Eight strictly correlated electrons in a dome-shaped dot with a Gaussian core

In the continuous plane, eight electrons have a density ρ that is the sum of a part ∝ exp(−r²), holding 4, and a part ∝ (1 − r²/36)^(3/2) for r < 6, holding 4. Pairs at distance d repel with w = 1/d. V is the least mean repulsion of any plan, a joint distribution of the 8 positions with density ρ.

Bounds on V and on integrals are rounded outwards (lower ones down, upper ones up), and percentages come from the printed numbers unless stated otherwise. The tangent's constant term is rounded down.

For a closed-form bound, project each position stereographically to a unit vector X in three dimensions, with r = 1.2 on the equator. Then 1/d = cc′/|X − X′| for c² = 2.4/(1.44 + r²). By its tangent in |X − X′|² near 1.5², 1/|X − X′| is at least 0.7037 + 0.2963 X·X′. The pair sums are squares of Σc and ΣcX less self-terms, and a mean square is at least the squared mean. With ∫ρc ≥ 6.373, ∫ρc² ≤ 5.873 and |∫ρcX| ≥ 0.72, this gives V ≥ ½[0.7037(6.373² − 5.873) + 0.2963(0.72² − 5.873)] ≥ 11.4.

Upper bounds. The mean number N(r) within r is 1, 2, … at r = 0.514, 0.783, 1.06, 1.42, 2.04, 2.95, 3.91. Cut ρ into 1600 thin annuli of equal weight, deal them into 200 equally likely configurations, optimize each one's angles and rotate it at random. Placing electrons at N(r) = t, 1 + t, 2 + t, … for 0 < t < 1 gives V ≤ 12.1661, the zigzag t, 2 − t, 2 + t, 4 − t, 4 + t, … gives 12.0646, and annealing the deal gives 12.0515 (4 s).

Lower bounds. Suppose w ≥ g = u(r) + u(r′) + Σ_{l≤L} K_l(r, r′) cos lθ at all radii and mutual angles θ, where each kernel K_l is positive semidefinite. Summed over all pairs and self-pairs, its term is a sum of squared multipole moments, which average at least those of ρ (zero for l > 0). So V ≥ 7∫ρu + ½∬ρρK₀ − ½Σ∫ρK_l(r, r). A semidefinite program finds g in 18 radial splines, and interval arithmetic checks it everywhere, lowering it slightly where needed. Gaps to the best plan are relative to its repulsion:
L | unknowns | V ≥ | gap | time | g at r = r′ = 1.4
0 | 171 | 9.7445 | 19% | 6 s | 0.357
1 | 342 | 11.6435 | 3.4% | 7 s | 0.495 + 0.173 cos θ
2 | 513 | 11.9999 | 0.43% | 5 s | 0.562 + 0.263 cos θ + 0.057 cos 2θ
3 | 684 | 12.0385 | 0.11% | 5 s | 0.589 + 0.303 cos θ + 0.084 cos 2θ + 0.017 cos 3θ
4 | 855 | 12.0387 | 0.11% | 6 s | 0.589 + 0.303 cos θ + 0.085 cos 2θ + 0.017 cos 3θ
Terms of g under 0.0005 in size are left out.

So 12.0387 ≤ V ≤ 12.0515. What follows is uncertified. In the best plan, multipole fluctuations account for 3% of the unrounded gap (l = 0), 8% (l = 1), 5% (l = 2) and 6% (l = 3). The rest is any other l, w − g on the plan's pairs, and discretization.

The bound's derivative approximates the Kantorovich potential v = δV/δρ; a trap −v would balance the repulsion. The last three columns are averages over the best plan, for an electron at r and for the count within r:
r | N(r) | ρ | v − v(5) | r² × outward force | distance to nearest neighbour | count's variance
0.22 | 0.20 | 1.3 | 4.14 | 0.04 | 0.99 | 0.16
0.39 | 0.61 | 1.2 | 3.95 | 0.20 | 0.98 | 0.24
0.61 | 1.35 | 0.96 | 3.61 | 0.61 | 0.98 | 0.24
0.81 | 2.10 | 0.75 | 3.25 | 1.15 | 1.0 | 0.46
1 | 2.80 | 0.55 | 2.91 | 1.72 | 1.1 | 0.20
1.3 | 3.71 | 0.32 | 2.42 | 2.56 | 1.2 | 0.42
1.6 | 4.36 | 0.18 | 2.00 | 3.27 | 1.4 | 0.34
2.2 | 5.18 | 0.081 | 1.36 | 4.44 | 1.7 | 0.15
2.9 | 5.94 | 0.060 | 0.837 | 5.30 | 2.1 | 0.45
3.6 | 6.69 | 0.045 | 0.471 | 5.81 | 2.7 | 0.21
4.4 | 7.42 | 0.028 | 0.171 | 6.21 | 3.4 | 0.24
5 | 7.79 | 0.015 | 0 | 6.45 | 4.0 | 0.16

How closely the rounded series for g follow w at r = r′ = 1.4:
θ | w | L = 1 | L = 2 | L = 4
15° | 2.736 | 0.662 | 0.865 | 0.967
30° | 1.380 | 0.645 | 0.818 | 0.894
45° | 0.933 | 0.617 | 0.748 | 0.791
60° | 0.714 | 0.582 | 0.665 | 0.681
75° | 0.587 | 0.540 | 0.581 | 0.582
90° | 0.505 | 0.495 | 0.505 | 0.504
105° | 0.450 | 0.450 | 0.445 | 0.449
120° | 0.412 | 0.409 | 0.402 | 0.412
150° | 0.370 | 0.345 | 0.363 | 0.369
180° | 0.357 | 0.322 | 0.356 | 0.354

Each program's dual is a relaxed pair distribution. In any plan 8 + 2⟨Σ_{i<j} cos lθ⟩ is a mean square, but these distributions need to keep it nonnegative only for l ≤ L:
l | L = 1 | L = 2 | L = 4 | plan
1 | 0.1 | 0.2 | 0.3 | 0.3
2 | −39 | 1.6 | 0.7 | 0.9
3 | 25 | −25 | 5 | 6
4 | 44 | 33 | 21 | 29
5 | −12 | −2.0 | 7 | 5
6 | −12 | 21 | 15 | 6

Some of the plan's configurations, as radii and angles from the outermost, with their repulsion before rounding:
4.0 at 0°, 3.4 at 126°, 3.3 at 235°, 1.3 at 51°, 1.2 at 315°, 0.93 at 139°, 0.89 at 228°, 0.16 at 10°: repulsion 12.0
4.6 at 0°, 3.1 at 134°, 3.0 at 230°, 1.4 at 51°, 1.4 at 313°, 0.81 at 135°, 0.79 at 229°, 0.27 at 5°: repulsion 12.1
4.3 at 0°, 3.8 at 161°, 2.4 at 256°, 1.8 at 77°, 1.1 at 343°, 0.98 at 164°, 0.62 at 256°, 0.35 at 67°: repulsion 12.0
4.8 at 0°, 3.4 at 165°, 2.3 at 252°, 1.9 at 78°, 1.2 at 339°, 0.88 at 160°, 0.57 at 257°, 0.42 at 55°: repulsion 12.0
4.7 at 0°, 3.5 at 175°, 2.1 at 260°, 2.0 at 85°, 1.2 at 347°, 0.92 at 167°, 0.49 at 264°, 0.48 at 67°: repulsion 12.0